Weighted clusters for a compass–Γ-type model on the simple cubic lattice, Γ = 0.2

Spins 1/2 with Pauli matrices σ = (X, Y, Z) sit on the infinite simple cubic lattice. Its 3D cell has three sites (A1 to A3), and A2(−1,0,0) is A2 shifted by (−1,0,0) cells. Each cell's nine bonds are equivalent, with K = 1: x-bonds A1–A2, A1–A2(−1,0,0), A1–A2(−1,1,0); y-bonds A1–A3, A1–A3(0,1,0), A1–A3(−1,1,0); z-bonds A2–A3(0,0,−1), A2–A3(1,0,−1), A2–A3(0,1,−1).
H = Σ K σᵞᵢσᵞⱼ + Γ Σ (σᵅᵢσᵝⱼ + σᵝᵢσᵅⱼ) counts each bond once, with Γ = 0.2. Here γ is the bond's own axis, and α and β are the other two. Bound the ground-state energy per site, e.

Bounds are rounded outwards (lower ones down, upper ones up), and a tiny safety margin can shift even round values. Gaps and percentages come from the printed numbers.

Let k be the mean of ⟨σᵞσᵞ⟩ over the bonds and g that of ⟨σᵅσᵝ + σᵝσᵅ⟩ over the bonds. Then e = 3k + 0.6 g. A symmetry that permutes the bonds' axes permutes X, Y and Z with them, by a rotation that includes time reversal if the permutation is odd. One bond is diagonal in Bell states, with levels −1, −1, 0.6, 1.4. Term by term, e ≥ −3 × 1 = −3.0000.

Any state bounds e from above. These repeat a unit along the given cell vectors, perhaps with commuting or disjoint gates on top, so that interval arithmetic can evaluate them on the infinite lattice.
optimized unit | repeated by | e ≤
three unentangled spins | (1,0,0) (0,1,0) (0,0,1) | −1.8 + 10⁻⁶
three spins with 9 commuting gates exp(−iθSᶻSᶻ), one a bond, in local axes | (1,0,0) (0,1,0) (0,0,1) | −1.8394
one 12-site cluster | (1,0,1) (1,−1,−1) (0,2,0) | −1.8248
one 12-site cluster joined by three 4-site gates | (1,0,1) (1,0,−1) (0,2,0) | −1.8387

For Anderson's cluster bound, spread one cell's total couplings, 9 for k and 1.8 for g, over the matching terms in a cluster, to make an operator W. Averaged over its symmetry copies, ⟨W⟩ = 3e in the ground state, so e ≥ λ/3 for its lowest eigenvalue λ. The weights can be tuned, and other terms added with weights that cancel over equivalent places, since neither changes that average. These are five of 36 clusters tried with tuned weights, each the best trade-off of bound and simplicity in its size range, except IV, picked as a weaker contrast:
I, A1 with four of its six neighbours: A1, A2(−1,0,0), A2(−1,1,0), A3, A3(0,1,0)
II, a hexagon with one of its 20 neighbours: A1, A2, A1(1,0,0), A3(1,0,0), A2(0,0,1), A3, A1(1,−1,0)
III, a bond with six of its ten neighbours: A1, A2, A1(1,0,0), A1(1,−1,0), A3, A3(0,1,0), A3(0,0,−1), A3(0,1,−1)
IV, a hexagon with two of its 20 neighbours: A1, A2, A1(1,0,0), A2(0,1,0), A1(0,1,0), A2(−1,1,0), A3(0,1,0), A3(0,1,−1)
V, a bond with nine of its ten neighbours: A1, A2, A3(−1,1,0), A1(1,0,0), A1(1,−1,0), A3, A3(0,1,0), A2(−1,0,0), A2(−1,1,0), A3(0,0,−1), A3(0,1,−1)

The table has certified lower bounds on e, with the number of free weights in brackets. The gap is from a row's best bound to the best trial state's energy, relative to that energy's magnitude, 1.8394.
cluster | sites | bonds | equal weights | tuned weights | added pair terms | added four-site terms | gap | seconds
I | 5 | 4 | −2.1894 | none free | −2.0597 (5) | none free | 12% | <0.1
II | 7 | 9 | −2.1516 | −2.0894 (8) | −2.0439 (87) | not run | 11% | 5
III | 8 | 9 | −2.2985 | −2.0656 (8) | −1.9958 (99)* | not run | 8.5% | 35
IV | 8 | 12 | −2.0910 | −2.0873 (2) | −2.0421 (15) | −2.0375 (39) | 11% | 1
V | 11 | 14 | −2.2373 | −2.0262 (14) | not run | not run | 10% | 10
A * marks a search that stopped early. On III, tuned weights close 51% of the gap from −2.2985 and added pair terms 15%.

Number the sites of V from 1 to 11. Each row's terms share its weight evenly.
for | terms | equal weight | mean in a ground state of that W | tuned weight
k | 1–2 | 9/14 | −0.187 | 1.56
k | 1–3 | 9/14 | −0.941 | 0.75
k | 1–6, 1–7 | 9/7 | −0.941 | 1.12
k | 1–8, 1–9 | 9/7 | −0.218 | 1.16
k | 2–4, 2–5 | 9/7 | −0.278 | 1.08
k | 2–10, 2–11 | 9/7 | −0.913 | 1.67
k | 4–7, 5–6 | 9/7 | −0.953 | 0.84
k | 8–10, 9–11 | 9/7 | −0.968 | 0.82
g | 1–2 | 9/70 | −0.760 | 0.44
g | 1–3 | 9/70 | −0.013 | 0.25
g | 1–6, 1–7 | 9/35 | −0.015 | 0.08
g | 1–8, 1–9 | 9/35 | −0.772 | −0.16
g | 2–4, 2–5 | 9/35 | −0.708 | −0.15
g | 2–10, 2–11 | 9/35 | −0.019 | 0.28
g | 4–7, 5–6 | 9/35 | −0.012 | 0.59
g | 8–10, 9–11 | 9/35 | −0.010 | 0.47
Equal weights let k be −0.968 on 8–10 but −0.187 on the equivalent 1–2. Tuning gives these two terms the weights 0.41 and 1.6, and both means become −0.614 in a mixture of the tuned W's lowest states. With these rounded weights, interval Cholesky factorization proves W ≥ −6.0787, so e ≥ −2.0263. The table's −2.0262 comes from a separate certificate, with the weights tuned to seven decimals.

The best lower bound is the table's entry for III with added pair terms, whose certificate isn't printed. So −1.9958 ≤ e ≤ −1.8394, which is 0.0394 to 0.1958 below the unentangled state's −1.8. Diagonalizing 12 sites with periods (1,0,1) (1,0,−1) (1,−2,0) gives an uncertified −1.8381, which the upper bound rules out for the infinite lattice.
uncertified mean | optimum of cluster III | best trial state | difference × coefficient in e
k | −0.5859 | −0.5218 | 0.1923
g | −0.3957 | −0.4568 | −0.0367
The last column adds up to 0.1556, which differs from cluster III's gap of 0.1564 as its optimum's means are only approximate.

Retuning cluster III, without added terms, at other values of Γ gives these bounds, beside its uncertified means:
Γ | e ≥ | k | g
−0.4 | −2.2751 | −0.61 | 0.37
−0.2 | −2.0656 | −0.62 | 0.32
0 | −1.9470 | −0.65 | −0.0001
0.4 | −2.2751 | −0.61 | −0.37
0.6 | −2.5047 | −0.60 | −0.39
1 | −3.0001 | −0.38 | −0.62
Used as a trial state at another Γ, the original ground state has energy e + (3g)(Γ − 0.2), which can't be below that row's bound. Since e ≤ −1.8394, Γ = 1 gives g ≥ (−3.0001 + 1.8394)/2.4 ≥ −0.484 and Γ = 0 gives g ≤ (−1.9470 + 1.8394)/(−0.6) ≤ 0.180.